Adding strictly correlated electrons to 7 sites of a triangular lattice

A finite lattice model has any number of electrons, at most one per site. Along two unit vectors at 60°, the sites are A (2,0), B (0,1), C (2,1), D (0,2), E (1,2), F (2,2), G (1,3):

     A
  B   C
   D E F
      G

The gate-screened pair energy 200(1/r − 1/√(r² + 36)) is rounded to w = 167, 83, 68, 45 at squared distances r² = 1, 3, 4, 7. For 0 ≤ x ≤ 0.75 the mean occupations are ρ = A x, B x, C 0.35, D 0.25, E 0.9, F 0.95, G 0.25 + x. A plan is a mixture of configurations (lists of occupied sites) with these means, and V(x) is the least mean repulsion of any plan.

The pair energies are
   B   C   D   E   F   G
A 83 167  68  83  68  45
B     68 167  83  45  45
C         83 167 167  83
D            167  68  83
E                167 167
F                    167

Lower bounds. For a potential u on the sites, let c be the least of repulsion minus summed u over the 128 configurations. Averaging over a plan gives V(x) ≥ c + Σ u_i ρ_i(x), a line of slope u_A + u_B + u_G. Each u below is optimal at the stated x, and a configuration that attains c is in brackets.
1. At x = 0, u = (151, 128, 334, 235, 419, 418, 334) has c = 318 − 988 = −670 (AEF) and Σuρ = 1033.35 + 613x, so V ≥ 363.35 + 613x.
2. At x = 0.75, u = (348, 256, 554, 386, 638, 546, 470) has c = 953 − 2258 = −1305 (ABEFG) and Σuρ = 1500.8 + 1074x, so V ≥ 195.8 + 1074x.
3. Lines 1 and 2 cross at x ≈ 0.36, where u = (219, 196, 402, 303, 532, 463, 379) has c = 621 − 1517 = −896 (ADEF) and Σuρ = 1229.85 + 794x, so V ≥ 333.85 + 794x.
4. Lines 1 and 3 cross at x ≈ 0.16, where u = (196, 173, 379, 280, 509, 463, 379) has c = 697 − 1547 = −850 (AEFG) and Σuρ = 1195.35 + 748x, so V ≥ 345.35 + 748x.
5. Lines 2 and 3 cross at x ≈ 0.49, where u = (279, 256, 477, 378, 622, 538, 454) has c = 953 − 2149 = −1196 (ABEFG) and Σuρ = 1445.85 + 989x, so V ≥ 249.85 + 989x.
6. Lines 3 and 5 cross at x ≈ 0.43, where u = (219, 196, 417, 318, 562, 478, 394) has c = 621 − 1577 = −956 (ADEF) and Σuρ = 1283.85 + 809x, so V ≥ 327.85 + 809x.
7. Lines 2 and 5 cross at x ≈ 0.64, where u = (279, 256, 485, 386, 638, 546, 470) has c = 953 − 2189 = −1236 (ABEFG) and Σuρ = 1476.65 + 1005x, so V ≥ 240.65 + 1005x.
8. Lines 5 and 7 cross at x ≈ 0.58, where u = (279, 256, 485, 378, 630, 546, 462) has c = 953 − 2173 = −1220 (ABEFG) and Σuρ = 1465.45 + 997x, so V ≥ 245.45 + 997x.

Upper bounds. At both ends, and wherever the highest line changes, a plan attains it:
x = 0: 0.4 EF + 0.2 CEF + 0.15 DEF + 0.1 CDFG + 0.1 EFG + 0.05 CEG costs 0.4·167 + 0.2·501 + 0.15·402 + 0.1·651 + 0.1·501 + 0.05·417 = 363.35.
Lines 1 and 4, x = 18/135 = 2/15: 7/30 EFG + 0.2 CEF + 0.15 DEF + 2/15 AEF + 2/15 BEF + 0.1 CDFG + 0.05 CEG costs (7/30)·501 + 0.2·501 + 0.15·402 + (2/15)·318 + (2/15)·295 + 0.1·651 + 0.05·417 = 5341/12.
Lines 4 and 3, x = 11.5/46 = 0.25: 0.25 BEFG + 0.2 CEF + 0.15 AEF + 0.15 DEF + 0.1 AEFG + 0.1 CDFG + 0.05 CEG costs 0.25·674 + 0.2·501 + 0.15·318 + 0.15·402 + 0.1·697 + 0.1·651 + 0.05·417 = 532.35.
Lines 3 and 6, x = 6/15 = 0.4: 0.35 AEFG + 0.2 BCEF + 0.15 BEFG + 0.1 CDFG + 0.1 DEF + 0.05 ADEF + 0.05 BCEG costs 0.35·697 + 0.2·697 + 0.15·674 + 0.1·651 + 0.1·402 + 0.05·621 + 0.05·613 = 651.45.
Lines 6 and 5, x = 78/180 = 13/30: 19/60 AEFG + 13/60 BEFG + 1/6 BCEF + 7/60 ADEF + 0.1 CDFG + 0.05 BCEG + 1/30 CDEF costs (19/60)·697 + (13/60)·674 + (1/6)·697 + (7/60)·621 + 0.1·651 + 0.05·613 + (1/30)·819 = 8141/12.
Lines 5 and 8, x = 4.4/8 = 0.55: 0.35 ABEFG + 0.2 AEFG + 0.15 CDEF + 0.1 BEFG + 0.1 CDFG + 0.05 BCEF + 0.05 BCEG costs 0.35·953 + 0.2·697 + 0.15·819 + 0.1·674 + 0.1·651 + 0.05·697 + 0.05·613 = 793.8.
Lines 8 and 7, x = 4.8/8 = 0.6: 0.45 ABEFG + 0.15 AEFG + 0.15 CDEF + 0.1 CDFG + 0.05 BCEFG + 0.05 BCEG + 0.05 BEFG costs 0.45·953 + 0.15·697 + 0.15·819 + 0.1·651 + 0.05·1159 + 0.05·613 + 0.05·674 = 843.65.
Lines 7 and 2, x = 44.85/69 = 0.65: 0.5 ABEFG + 0.1 AEFG + 0.1 BCEFG + 0.1 CDEF + 0.1 CDFG + 0.05 ADEFG + 0.05 BCEG costs 0.5·953 + 0.1·697 + 0.1·1159 + 0.1·819 + 0.1·651 + 0.05·1083 + 0.05·613 = 893.9.
x = 0.75: 0.5 ABEFG + 0.2 BCEFG + 0.15 ADEFG + 0.1 ACDFG + 0.05 BCEG costs 0.5·953 + 0.2·1159 + 0.15·1083 + 0.1·999 + 0.05·613 = 1001.3.
Mixing neighbouring plans attains it in between, so V is exact throughout. Its greatest sag below its end-to-end chord is 53.53, and relative to that the largest gap was 68% with 2 lines, 23% with 3 or 4, 1.8% with 5 or 6 and 0.37% with 7.

At a kink two potentials are optimal, so their difference stops a combination of counts n from fluctuating:
x | slope | in every optimal plan
2/15 | 613 → 748 | 2n(E) + n(ABCDFG) = 4
0.25 | 748 → 794 | n(ABCDE) = 2
0.4 | 794 → 809 | 2n(E) + n(CDFG) = 4
13/30 | 809 → 989 | n(ABCDEFG) = 4
0.55 | 989 → 997 | n(CEFG) = 3
0.6 | 997 → 1005 | n(DEG) = 2
0.65 | 1005 → 1074 | n(AC) = 1
For any bias b between 809 and 989, V(x) − bx is least at x = 13/30. Of the slope's overall rise of 461, the kink where the total number is sharp carries 180 at x = 13/30 (four electrons). The mean total is whole at x = 0.1, with no kink.